Sturmian bounds for He₂H₃⁶⁺ as a piece of the face-centred cubic lattice

Nuclei 1–5, of charges 1, 1, 2, 1, 2, are fixed at (0,1,1), (1,1,0), (2,0,2), (2,1,1) and (3,2,1), in units of 1/√2. An electron in ℝ³, at distances r₁, …, r₅ from them, has H = −½Δ − 1/r₁ − 1/r₂ − 2/r₃ − 1/r₄ − 2/r₅ in atomic units. We enclose its ground energy E.

Bounds are rounded outwards (lower ones down, upper ones up), and the ratios Mv/v up for E's lower bound and down for its upper one. Gaps and percentages of −E come from the printed bounds.

The point group is C₁, and no two sites are equivalent. The table gives the distances Rᵢⱼ, the potential of the other charges Zⱼ, and ⟨H⟩ (rounded up) in each nucleus's own 1s orbital. Distances, overlaps and matrices are shown rounded, but used unrounded.
site | to 1 | to 2 | to 3 | to 4 | to 5 | Σ Zⱼ/Rᵢⱼ | 1s energy
1 | 0 | 1 | 1.73 | 1.41 | 2.24 | 3.76 | −3.75
2 | 1 | 0 | 1.73 | 1 | 1.73 | 4.31 | −4.07
3 | 1.73 | 1.73 | 0 | 1 | 1.73 | 3.31 | −5.24
4 | 1.41 | 1 | 1 | 0 | 1 | 5.71 | −4.75
5 | 2.24 | 1.73 | 1.73 | 1 | 0 | 3.18 | −5.11
Site 3 gives E ≤ −5.24, and merging all 7 units of charge gives E ≥ −24.5.

In the inner product of −½Δ + k²/2, k/rᵢ = Σₙ Pᵢₙ/n, where Pᵢₙ projects on the n² Sturmians of shell n about site i (hydrogen orbitals, all with exponent k). So H ≥ −k²/2 exactly when K = Σ ZᵢPᵢₙ/n is at most k (Birman–Schwinger). Past shell N, replacing 1/n by 1/(N+1) raises K and gives a lower bound on E, while replacing it by 0 gives an upper bound. As Σₙ Pᵢₙ = 1, either leaves a finite matrix.

For N = 1, K ≤ 3.5 + ½Σ ZᵢPᵢ₁, and that sum's nonzero eigenvalues are those of Mᵢⱼ = S(Rᵢⱼ)Zⱼ, with the overlap S(R) = (1+kR)e^(−kR). For a positive v, the top one lies between the least and greatest (Mv)ᵢ/vᵢ (Collatz–Wielandt). At k = 4.6, S(1) = 0.056, S(1.41) = 0.011, S(1.73) = 0.0031 and the rest are under 0.0005. Here are M and a v:
M | 1 | 2 | 3 | 4 | 5 | v | Mv/v
1 | 1 | 0.056 | 0.006 | 0.011 | 0.001 | 1 | 1.075
2 | 0.056 | 1 | 0.006 | 0.056 | 0.006 | 1 | 1.126
3 | 0.003 | 0.003 | 2 | 0.056 | 0.006 | 1 | 2.069
4 | 0.011 | 0.056 | 0.113 | 1 | 0.113 | 1 | 1.293
5 | <0.001 | 0.003 | 0.006 | 0.056 | 2 | 1 | 2.066
So K ≤ 3.5 + 2.069/2 ≤ 4.6, and E ≥ −10.58.
For the upper bound, K ≥ Σ ZᵢPᵢ₁. At k = 2.45, S(1) = 0.298, S(1.41) = 0.140, S(1.73) = 0.075 and S(2.24) = 0.027. Here are M and a v:
M | 1 | 2 | 3 | 4 | 5 | v | Mv/v
1 | 1 | 0.298 | 0.151 | 0.140 | 0.054 | 3 | 2.498
2 | 0.298 | 1 | 0.151 | 0.298 | 0.151 | 4 | 2.645
3 | 0.075 | 0.075 | 2 | 0.298 | 0.151 | 10 | 2.471
4 | 0.140 | 0.298 | 0.595 | 1 | 0.595 | 9 | 2.502
5 | 0.027 | 0.075 | 0.151 | 0.298 | 2 | 10 | 2.456
So K reaches 2.456 ≥ 2.45, and E ≤ −3.00125.

More shells, with k tuned, give these bounds in interval arithmetic.
N | functions | tail 7/(N+1) | lower | upper | gap/(−E) | time
1 | 5 | 7/2 | −10.2 | −3.0 | 121% | 40 ms
2 | 25 | 7/3 | −7.06 | −4.25 | 47% | 30 ms
3 | 70 | 7/4 | −6.24 | −5.29 | 16% | 40 ms
4 | 150 | 7/5 | −6.06 | −5.75 | 5.2% | 70 ms
6 | 455 | 1 | −5.983 | −5.892 | 1.5% | 0.3 s
8 | 1020 | 7/9 | −5.964 | −5.921 | 0.72% | 1.3 s
10 | 1925 | 7/11 | −5.956 | −5.932 | 0.40% | 4.3 s
From N = 6 to 10 the gap falls like N^−2.6. The upper bound passes site 3's −5.24 by N = 3. An uncertified Ritz calculation in 269 Gaussians gives −5.947.

A cut only misprices the weight beyond it. Here, uncertified, are the N = 10 trial state's weights ⟨Pᵢₙ⟩ in percent, the Gaussians' ⟨1/rᵢ⟩ = −∂E/∂Zᵢ, and the same derivative of the N = 2 lower bound.
site | n=1 | 2 | 3 | 4 | 5 | 6 | n>6 | ⟨1/rᵢ⟩ | at N=2
1 | 2.2 | 11.0 | 28.3 | 32.8 | 14.4 | 3.5 | 7.8 | 0.659 | 1.11
2 | 6.4 | 21.2 | 35.1 | 23.9 | 5.4 | 2.5 | 5.5 | 0.816 | 1.14
3 | 30.7 | 27.2 | 24.4 | 11.6 | 2.5 | 1.2 | 2.4 | 1.27 | 2.20
4 | 42.9 | 38.0 | 11.9 | 3.9 | 1.0 | 0.6 | 1.7 | 1.50 | 1.48
5 | 22.6 | 24.1 | 27.2 | 16.9 | 4.3 | 1.5 | 3.4 | 1.12 | 2.14
So ⟨−½Δ⟩ ≈ −5.947 + 0.659 + 0.816 + 2×1.27 + 1.50 + 2×1.12 ≈ 1.8. Cutting only some sites from 6 shells to 2 drops the lower bound from −5.983 to −6.210 for {5} (3.8% of −E), −6.172 for {1} (3.2%), −6.152 for {3} (2.8%), −6.110 for {2} (2.1%) and −6.018 for {4} (0.59%).

Changing the charge of {4}, at N = 6:
charge | E
0.25 | [−4.97, −4.85]
0.5 | [−5.29, −5.18]
0.75 | [−5.623, −5.526]
1 | [−5.983, −5.892]
1.25 | [−6.370, −6.284]
1.5 | [−6.791, −6.705]
E is concave in it, with slope −⟨1/r₄⟩. So the chords from 1 to 0.25 and 1.5 prove 1.2 ≤ ⟨1/r₄⟩ ≤ 1.80.